Orientation of ClBO in 30 kV/cm and 200 GW/cm²

Treat ClBO as a rigid linear rotor with B = 5.197 GHz. A static field of 30 kV/cm acts on its dipole of 2.77 D, and a nonresonant laser of 200 GW/cm², polarized along that field, acts on its polarizability anisotropy of 2.5 Å³ (B3LYP/def2-TZVPPD). The coupling is 0.5034 GHz per D·kV/cm and 0.3163 GHz per Å³·GW/cm². In units of B, rounded, with constants dropped and nuclear spin ignored,

H = J² − 8.05 cos θ − 30.4 cos²θ,

where θ is the angle between axis and field. The angular momentum J has projection M = 2 on the field. Bound the lowest energy E in this sector, and its ⟨cos θ⟩. All claims are about this model, not about experiment.

Bounds, including derived ones and the tabulated min U and max U, are rounded outwards (lower ones down, upper ones up). Slacks come from the printed numbers.

Put c = cos θ and write the state's θ dependence as (1 − c²)f(c). Then H takes f to −(1 − c²)f″ + 6cf′ + (6 − 8.05c − 30.4c²)f. Dropping the derivatives gives E ≥ −32.45, from c = 1. The field-free state f = 1 has ⟨c⟩ = 0 and ⟨c²⟩ = 1/7, so E ≤ 1.658.

For f = exp(∫W dc) the local energy is

U = 6 − 8.05c − 30.4c² + 6cW − (1 − c²)(W′ + W²),

and Barta's inequalities put E between its least and greatest values on [−1, 1]. The least is concave in W, so finding a good polynomial W is a convex problem.

W = 1.3 gives U = 4.31 − 0.25c − 28.71c², with minima −24.1 at c = −1 and −24.6 at c = 1.

W = 1.7 + 3.2c gives U = −0.09 − 8.73c − 15.35c² + 10.88c³ + 10.24c⁴, with minima −7.35 at c = −1 and −7.53 at c = 0.7.

W = 2.662 + 3.016c − 1.35c² gives U ≈ −4.1022 − 5.4352c − 4.1106c² + 13.4004c³ + 0.0864c⁴ − 8.1432c⁵ + 1.8225c⁶, with minima −6.483 at c = −0.91, −6.488 at c = 0.62 and −6.482 at c = 1.

In the table, Ritz's upper bound uses a polynomial f of one degree more than W. Degree 25 gives E ≤ −6.30734745, which is 7.97 below the field-free state's energy. Slack is the distance from min U up to that bound, relative to 7.97. The moments are those of the dual optimum, an uncertified distribution on the lowest points of U.

degree of W | min U | slack | max U | Ritz | ⟨c⟩ | ⟨c²⟩ | time
0 | −25 | 235% | 5 | −1.2 | 0.000 | 1.000 | 30 ms
1 | −7.6 | 16% | 1.1 | −4.3 | 0.627 | 0.523 | 50 ms
2 | −6.49 | 2.3% | −3.1 | −5.68 | 0.667 | 0.499 | 70 ms
3 | −6.324 | 0.21% | −1.7 | −6.16 | 0.675 | 0.496 | 90 ms
5 | −6.30817 | 0.010% | 14 | −6.3046 | 0.676 | 0.495 | 200 ms
7 | −6.30768 | 0.0042% | −5.66 | −6.307327 | 0.676 | 0.495 | 300 ms
10 | −6.307384 | 0.00046% | −6.232 | −6.30734744 | 0.676 | 0.495 | 700 ms

The state of degree 25 has ⟨c⟩ = 0.676 and ⟨c²⟩ = 0.495. Altogether −6.307384 ≤ E ≤ −6.30734745, or about −32.78 GHz for ClBO. Barta's lower bound is closer than Ritz's upper one at degree 1, 2, 3 and 5. The constant W = 8.05/6 would make U flat, and the bound exact, if the cos²θ coupling were W² ≈ 1.80 in place of 30.4.

E is concave in the coupling x = 8.05 of cos θ, with slope −⟨cos θ⟩. Lower bounds on either side (each from its own W), with the Ritz bound at x (rounded up), therefore enclose the slope. W of degree 0 gives E ≥ −25 at x = −21.95 and E ≥ −29 at 38.05, so (−25 + 6)/30 ≤ ⟨cos θ⟩ ≤ (−6 + 29)/30, or −0.7 ≤ ⟨cos θ⟩ ≤ 0.8. W of degree 1 gives E ≥ −3.9 at x = −1.95 and E ≥ −14.1 at 18.05, so (−3.9 + 6.3)/10 ≤ ⟨cos θ⟩ ≤ (−6.3 + 14.1)/10, or 0.24 ≤ ⟨cos θ⟩ ≤ 0.78. W of degree 10 gives E ≥ −6.23979 at x = 7.95 and E ≥ −6.37505 at 8.15, so (−6.23979 + 6.30734)/0.1 ≤ ⟨cos θ⟩ ≤ (−6.30734 + 6.37505)/0.1, or 0.6755 ≤ ⟨cos θ⟩ ≤ 0.6771. The mean dipole of ClBO along the field is between 1.8711 and 1.8756 D.

Gaps and ratios use the printed bounds unless stated. Intermediate decimals and uncertified values are each rounded from full precision. The final lower bound is the table's at degree 10.